Ground-state bootstrap of a Kerr oscillator with one-photon driving

A bosonic mode a has, with no cut-off on the number of quanta,
  H = 0.25a†³a³ − a†²a² + 2a†a − 0.25(a† + a) − 0.25(a†²a + a†a²).
Bound its lowest eigenvalue E₀ on both sides.

Bounds, including derived ones, are rounded outwards (lower ones down, upper ones up). Widths and growth factors come from the printed numbers.

Means are taken in a ground state, averaged over complex conjugation, so they are real. The equation of motion is
  [a, H] = 0.75a†²a³ − 2a†a² − 0.5a†a − 0.25a² + 2a − 0.25
For y(m, n) = ⟨a†ᵐaⁿ⟩, stationarity is the recursion
  0.75(m − n) y(m + 2, n + 2) + 0.25(m − n)(3m + 3n − 11) y(m + 1, n + 1) − 0.25(m − 2n) y(m + 1, n) − 0.25(2m − n) y(m, n + 1) + 0.25(m − n)(m² + mn + n² − 7m − 7n + 14) y(m, n) + 0.25n² y(m, n − 1) − 0.25m² y(m − 1, n) = 0
Some of its first cases, as ⟨[O, H]⟩ = 0, are
  O = a: 0.75⟨a†²a³⟩ − 2⟨a†a²⟩ − 0.25⟨a²⟩ − 0.5⟨a†a⟩ + 2⟨a⟩ − 0.25 = 0
  O = a²: 1.5⟨a†²a⁴⟩ − 2.5⟨a†a³⟩ − 0.5⟨a³⟩ − ⟨a†a²⟩ + 2⟨a²⟩ − ⟨a⟩ = 0
  O = a†a²: 0.75⟨a†³a⁴⟩ − 0.5⟨a†²a³⟩ − 0.75⟨a†²a²⟩ + 0.25⟨a²⟩ − ⟨a†a⟩ = 0
  O = a³: 2.25⟨a†²a⁵⟩ − 1.5⟨a†a⁴⟩ − 0.75⟨a⁴⟩ − 1.5⟨a†a³⟩ + 1.5⟨a³⟩ − 2.25⟨a²⟩ = 0
No operator lowers the ground energy, so ⟨O†[H, O]⟩ ≥ 0:
  O = a: −0.75⟨a†³a³⟩ + 2⟨a†²a²⟩ + 0.75⟨a†a²⟩ − 2⟨a†a⟩ + 0.25⟨a⟩ ≥ 0
  O = a†: 0.75⟨a†³a³⟩ + 0.25⟨a†²a²⟩ − 0.75⟨a†a²⟩ − 2⟨a†a⟩ − 1.25⟨a⟩ + 2 ≥ 0
  O = a†a: 0.25⟨a†a²⟩ + 0.25⟨a⟩ ≥ 0
  O = a²: −1.5⟨a†⁴a⁴⟩ + 2.5⟨a†³a³⟩ + 1.5⟨a†²a³⟩ − 2⟨a†²a²⟩ + ⟨a†a²⟩ ≥ 0
  O = a†²: 1.5⟨a†⁴a⁴⟩ + 9.5⟨a†³a³⟩ − 1.5⟨a†²a³⟩ + 5⟨a†²a²⟩ − 8⟨a†a²⟩ − 7⟨a†a⟩ − 7⟨a⟩ + 4 ≥ 0

For a short certificate, H equals −1.33 + v†Gv, where the positive pivots of G's Gaussian elimination show that it is a sum of squares:
  v = (a†a², a², a†a, a, a†, 1), G = [0.25, 0.118, −0.118, −0.7308, 0.0409, −0.0136; 0.118, 0.0723, −0.0409, −0.3972, 0, 0.0269; −0.118, −0.0409, 0.1393, 0.33604, −0.05724, −0.2506; −0.7308, −0.3972, 0.33604, 2.32444, −0.0678, −0.2288; 0.0409, 0, −0.05724, −0.0678, 0.03746, 0.03604; −0.0136, 0.0269, −0.2506, −0.2288, 0.03604, 1.29254], pivots ≈ 0.25, 0.017, 0.070, 0.0035, 9.8×10⁻⁴, 0.026
So E₀ ≥ −1.33.

By themselves, squares O†O with O above degree 3 add nothing, since their leading terms can't cancel. They count in the rows that impose both ⟨O†O⟩ ≥ 0 and ⟨O†[H, O]⟩ ≥ 0. The table has the least and greatest ⟨H⟩ that the constraints allow, for all O up to a degree, from exactly checked semidefinite duals. The width between them is relative to 1.13, the best upper bound's gain over the best coherent state, whose energy is about −0.152.

constraints | free moments | lower | upper | width | seconds
squares only | 15 | −1.2858 | none | — | 0.02
both, degree 3 | 17 | −1.2857 | −0.035 | 1.1 | 0.08
both, degree 4 | 22 | −1.28459 | −1.043 | 0.21 | 0.1
both, degree 5 | 27 | −1.28442462 | −1.28442461 | 8.8×10⁻⁹ | 0.3

A trial state with 70 oscillator states gives E₀ ≤ −1.28442461. With constraints left out at degree 4, each bound's distance from the opposite end of the best interval, [−1.28442462, −1.28442461], grows by the factor in brackets:

restriction | lower | upper
O above degree 3 only annihilates | −1.28504 (×3.7) | −0.045 (×5.1)
O above degree 3 has at most one creation operator | −1.28496 (×3.2) | −0.122 (×4.8)
⟨O†[H, O]⟩ ≥ 0 only to degree 3, stationarity kept | −1.28474 (×1.9) | −0.172 (×4.6)
⟨O†O⟩ only to degree 3 | −1.28488 (×2.8) | −0.455 (×3.4)

With ⟨H⟩ at most the trial state's energy, the constraints bound other means, beside uncertified values.

mean of | certified at degree 4 | an optimum with squares only
a†a | [3.6680, 3.6693] | 3.67
a†²a² | [10.4783, 10.4842] | 10.49
a† + a | [3.3906, 3.3921] | 3.39
a†² + a² | [4.0690, 4.0720] | 4.05

The best coherent state, rounded to a = 1.5, gives E₀ ≤ −0.152. On the Fock states |2⟩, |3⟩, |4⟩, |5⟩, |6⟩,
  H = [2, −0.75√3, 0, 0, 0; −0.75√3, 1.5, −2, 0, 0; 0, −2, 2, −1.25√5, 0; 0, 0, −1.25√5, 5, −1.5√6; 0, 0, 0, −1.5√6, 12],
and the vector (0.35, 0.89, 1, 0.53, 0.15) gives E₀ ≤ −1.266. The ratio ⟨a†²a²⟩/⟨a†a⟩² is in [0.7782, 0.7793], so the number distribution is narrower than Poisson's. The variance of a + a† is in [0.898, 0.915], below the vacuum's 1.